Three qubits on a triangle with ZZ coupling, and one mode with transverse coupling

With Pauli matrices X, Y, Z and an untruncated oscillator a, in units of a's quantum,
H = Z₁ + Z₂ + Z₃ + Z₁Z₂ + Z₁Z₃ + Z₂Z₃ + a†a + 0.8(X₁ + X₂ + X₃)(a + a†).
Bound the ground energy E from below, by sums of squares and by constraints on the ground state's moments.

Bounds are rounded outwards (lower ones down, upper ones up). Gaps and percentages come from the printed numbers, unless stated otherwise.

H is real and commutes with Z₁Z₂Z₃(−1)^(a†a) and permutations of the qubits. A Ritz state with up to 25 quanta gives E ≤ −6.18885, which is S ≈ 4.19 below the uncoupled level at −2.000. Dropping the square A†A with A = 0.8(X₁ + X₂ + X₃) + a leaves −1.92 + Z₁ + Z₂ + Z₃ − 1.28(X₁X₂ + X₁X₃ + X₂X₃) + Z₁Z₂ + Z₁Z₃ + Z₂Z₃, so E ≥ −6.9266, a gap of 0.18 S.

Any other squares A†A may be dropped too, if what remains acts on the qubits alone. Letting A combine a, a† and qubit operators of the same symmetry gives −6.3099, closing 84% of that gap. Further terms in A, the best pair first, with the runners-up in brackets:
(X₁X₂a + X₁X₃a + X₂X₃a) and (X₁X₂a† + X₁X₃a† + X₂X₃a†): −6.2200, 96% closed (in their place, the pair with Z₁Z₂Z₃a would reach about −6.2290 and that with (Y₁Y₂a + Y₁Y₃a + Y₂Y₃a) −6.2363).
(Y₁Y₂a + Y₁Y₃a + Y₂Y₃a) and (Y₁Y₂a† + Y₁Y₃a† + Y₂Y₃a†): −6.2109, 97% closed (in their place, the pair with (Z₁Z₂a + Z₁Z₃a + Z₂Z₃a) would reach about −6.2109 and that with Z₁Z₂Z₃a −6.2138).

Pruned and rounded, such a certificate is H = R + Σ Qᵢⱼvᵢ†vⱼ, with Q positive semidefinite and given by its lower triangle:
v = (X₁ + X₂ + X₃, i(Y₁Z₂ + Z₁Y₂ + Y₁Z₃ + Z₁Y₃ + Y₂Z₃ + Z₂Y₃), X₁X₂X₃, i(X₁X₂Y₃ + X₁Y₂X₃ + Y₁X₂X₃), X₁Y₂Y₃ + Y₁X₂Y₃ + Y₁Y₂X₃, a, a†),
Q = [0.743; −0.023, 0.022; −0.371, −0.143, 1.364; −0.051, 0.047, −0.32, 0.106; 0.111, 0.043, −0.407, 0.096, 0.123; 0.823, −0.038, −0.311, −0.086, 0.093, 0.922; −0.023, −0.038, 0.311, −0.086, −0.093, 0, 0.078].
Expanding reproduces H's terms with oscillators, here up to adjoints and relabelling:
X₁a: 0.823 − 0.023 = 0.8
a†a: 0.922 + 0.078 = 1
iY₁Z₂a: 0.038 − 0.038 = 0
X₁X₂X₃a: −0.311 + 0.311 = 0
iX₁X₂Y₃a: 0.086 − 0.086 = 0
X₁Y₂Y₃a: 0.093 − 0.093 = 0
What remains is R = −4.49 − 0.024(Z₁ + Z₂ + Z₃) − 0.616(X₁X₂ + X₁X₃ + X₂X₃) − 0.346(Y₁Y₂ + Y₁Y₃ + Y₂Y₃) − 0.408(Z₁Z₂ + Z₁Z₃ + Z₂Z₃) + 0.086(X₁X₂Z₃ + X₁Z₂X₃ + Z₁X₂X₃) − 0.188(Y₁Y₂Z₃ + Y₁Z₂Y₃ + Z₁Y₂Y₃) − 0.576Z₁Z₂Z₃, whose lowest eigenvalue gives E ≥ −6.366. This short version closes 76% of the first gap.

Allowing every A that is linear in the oscillator is the same as minimizing ⟨H⟩ over moments of degree 2 with all ⟨A†A⟩ ≥ 0, and gives −6.2105. An eigenstate also has ⟨[H, O]⟩ = 0, which that optimum violates. Of the most violated cases, these four gain most, with shares from unrounded bounds:
[H, X₁Z₂a] = −0.8Z₂ − 0.8iX₁Y₂ − 0.8X₁Z₂X₃ + 2iY₁a − X₁Z₂a + 2iY₁Z₂a + 2iY₁Z₂Z₃a − 1.6i(X₁Y₂a² + X₁Y₂a†a) has the mean −0.27. Imposed alone, it closes 47% of what is left.
[H, X₁Y₂Y₃a] = −0.8Y₂Y₃ + 0.8i(X₁Y₂Z₃ + X₁Z₂Y₃) − 2i(X₁X₂Y₃a + X₁Y₂X₃a − Y₁Y₂Y₃a) − X₁Y₂Y₃a + 1.6i(X₁Y₂Z₃a² + X₁Y₂Z₃a†a + X₁Z₂Y₃a² + X₁Z₂Y₃a†a) has the mean 0.30. Imposed alone, it closes 34% of what is left.
[H, X₁Z₂Z₃a] = −0.8Z₂Z₃ − 0.8i(X₁Y₂Z₃ + X₁Z₂Y₃) + 2i(Y₁Z₂a + Y₁Z₃a) − X₁Z₂Z₃a + 2iY₁Z₂Z₃a − 1.6i(X₁Y₂Z₃a² + X₁Y₂Z₃a†a + X₁Z₂Y₃a² + X₁Z₂Y₃a†a) has the mean −0.25. Imposed alone, it closes 26% of what is left.
[H, X₁X₂a²] = −1.6(X₁a + X₂a) − 1.6X₁X₂X₃a − 2X₁X₂a² + 2i(X₁Y₂a² + Y₁X₂a²) + 2i(X₁Y₂Z₃a² + Y₁X₂Z₃a²) has the mean 0.41. Imposed alone, it closes 16% of what is left.
A ground state has ⟨O†[H, O]⟩ ≥ 0 as well, since O cannot lower its energy. One case limits the fourth moment:
O = a²: ⟨1.6(X₁a†²a + X₂a†²a + X₃a†²a) + 2a†²a²⟩ ≤ 0.

In the table O runs over the products whose commutator fits the degree, and ⟨Oᵢ†[H, Oⱼ]⟩ is a positive matrix. A row keeps the bound from a subset of its constraints if that came out higher.
constraints | moments | lower bound | gap/S | time
degree 2: squares | 35 | −6.2105 | 0.0052 | 20 ms
and [H, O] | 35 | −6.1905 | 3.9e-4 | 20 ms
and O†[H, O] | 35 | −6.1902* | 3.2e-4 | 0.1 s
degree 4: squares alone | 83 | −6.2105 | 0.0052 | 0.1 s
and O†[H, O] for O = a² | 83 | −6.1933 | 0.0011 | 60 ms
and [H, O] | 83 | −6.18937 | 1.2e-4 | 80 ms
and O†[H, O] | 83 | −6.18937* | 1.2e-4 | 2 s
*Proved, but the solver was too inaccurate to tell whether these constraints give more.
Squares of degree 4 alone gain nothing, as their quartic terms cannot cancel. The solver's residuals are bounded with the ground state's ‖aᵏψ‖ ≤ 2.4ᵏ, which follows from taking those powers for O. Maximizing ⟨H⟩ under the last row's constraints gives E ≤ −6.1820 with no trial state.

With ⟨H⟩ held below the Ritz bound, the sixth row encloses these moments of the equal mixture of ground states:
moment | first row's optimum (uncertified) | proved
⟨Z₁⟩ | −0.172 | [−0.1680, −0.1672]
⟨Z₁Z₂⟩ | −0.084 | [−0.0772, −0.0762]
⟨X₁a⟩ | −2.255 | [−2.271, −2.261]
⟨a²⟩ | 5.411 | [5.42, 5.45]
⟨a†a⟩ | 5.380 | [5.40, 5.45]